Heat-bath dynamics of proper 4-colourings of a path

Each site of an infinite chain has one of the colours a, b, c, d. There may be no pair of equal neighbours. All allowed configurations have equal weight. At rate 1 each site is redrawn given all the others. Bound the generator's gap Δ in equilibrium.

All bounds are rounded outwards (lower ones down, upper ones up). The percentage width comes from the printed bounds, as does the percentage after “at least”, which is rounded down.

Minus the generator is H = Σhᵢ, with projectors hᵢ = 1 − (conditional average over site i). In each context, with a dot for that site, the odds of a:b:c:d are
0:1:1:1 in a·a
0:0:1:1 in a·b b·a
0:1:0:1 in a·c c·a
0:1:1:0 in a·d d·a
1:0:1:1 in b·b
1:0:0:1 in b·c c·b
1:0:1:0 in b·d d·b
1:1:0:1 in c·c
1:1:0:0 in c·d d·c
1:1:1:0 in d·d
The moves connect all fillings of 2 or more sites, so only constants are invariant.

Path coupling gives Δ ≥ κ if a one-site difference between two copies always heals faster, by κ, than it spreads. The same update rule extends to forbidden configurations, so the copies may pass through those. The difference heals at rate 1, and spreads at the total variation by which it shifts a neighbour's law. When the site beyond is a, b, c, d, that is:
difference | either side | worst total
a/b | 1/3, 1/3, 1/2, 1/2 | 1
a/c | 1/3, 1/2, 1/3, 1/2 | 1
a/d | 1/3, 1/2, 1/2, 1/3 | 1
b/c | 1/2, 1/3, 1/3, 1/2 | 1
b/d | 1/2, 1/3, 1/2, 1/3 | 1
c/d | 1/2, 1/2, 1/3, 1/3 | 1
So κ = 1 − 1 = 0, which fails.

H² is H plus anticommutators, and only nearby ones can be negative. They obey {hᵢ,hⱼ} ≥ −c(hᵢ + hⱼ), with c the largest canonical correlation below 1 between the two sites, given the rest. The leading cases, one for each nonzero value:
context | joint weights | c²
a··a | [[0,0,0,0], [0,0,1,1], [0,1,0,1], [0,1,1,0]] | 1/4
So c ≤ 1/2: H² ≥ (1 − 2c)H just fails.

The transfer matrix on a, b, c, d is [[0,1,1,1], [1,0,1,1], [1,1,0,1], [1,1,1,0]]. From (x + 1)³(x − 3) = 0 its top eigenvalue is 3, with eigenvector (1, 1, 1, 1). So P(ab) = 1/12, P(ac) = 1/12, P(ad) = 1/12, P(ba) = 1/12, P(bc) = 1/12, P(bd) = 1/12, P(ca) = 1/12, P(cb) = 1/12, P(cd) = 1/12, P(da) = 1/12, P(db) = 1/12, P(dc) = 1/12.

Upper bounds. A test function Σₓe^(ikx)uₓ gives Δ ≤ f/S, its Dirichlet form over its variance, per site. Below, [w] is 1 where the string w occurs and 0 elsewhere. For u = [a] at k = π, f sums probability × rate × |change|² over one direction of each move that contributes: b(c→a)b 1/36 × 1/3 × 1; b(c→a)d 1/36 × 1/2 × 1; b(d→a)b 1/36 × 1/3 × 1; b(d→a)c 1/36 × 1/2 × 1; c(b→a)c 1/36 × 1/3 × 1; c(b→a)d 1/36 × 1/2 × 1; c(d→a)b 1/36 × 1/2 × 1; c(d→a)c 1/36 × 1/3 × 1; d(b→a)c 1/36 × 1/2 × 1; d(b→a)d 1/36 × 1/3 × 1; d(c→a)b 1/36 × 1/2 × 1; d(c→a)d 1/36 × 1/3 × 1. S is the Fourier sum of the covariances at all distances. The best few distinct bounds from each length of string, with k the best multiple of π/2 or π/3 for each u:
u | mean | covariance at distance 0, 1, … | k | S | f | Δ ≤
[a] | 1/4 | 3/16, −1/16, 1/48 | π | 3/8 | 5/36 | 10/27
[ab] | 1/12 | 11/144, −1/144, 1/432 | π | 7/72 | 5/54 | 20/21
Optimizing u on 2, 3, 4, 5 sites (8, 24, 72, 216 parameters, 0.2 s) gives Δ ≤ 10/27, 0.3507, 0.3502, 0.3502 at k = π.

Lower bounds. Let εₘ be the least nonzero level of m consecutive terms with the worst fixed boundary. Terms more than 1 apart commute, so their products are ≥ 0, and ‖h‖ ≤ 1. Squaring the block and adding its translates, as Knabe did, then gives Δ ≥ (mεₘ − 1)/(m − 1). Gosset and Mozgunov's weights j(m + 1 − j) on the terms give (35/32)(ε₅ − 1/7) at m = 5. A semidefinite program also finds a γ for which H² − γH splits into positive m-term pieces and positive distant products, so Δ ≥ γ.
m | largest matrix | εₘ ≥ | that boundary | Knabe | Gosset–Mozgunov | unknowns in the program | γ | seconds
2 | 7 | 1/2 | a…b | none | none | 24 | none | 0.03
3 | 21 | 0.4489 | a…a | 0.173 | 0.206 | 312 | 0.293 | 0.1
4 | 61 | 0.4132 | a…b | 0.2176 | 0.253 | 3120 | 0.3480 | 7
5 | 183 | 0.3984 | a…a | 0.248 | 0.2795 | – | not run | 0.4

So 0.3480 ≤ Δ ≤ 0.3502, a width of 0.63% of the upper bound. The level ε₅ exceeds Δ by at least 13%.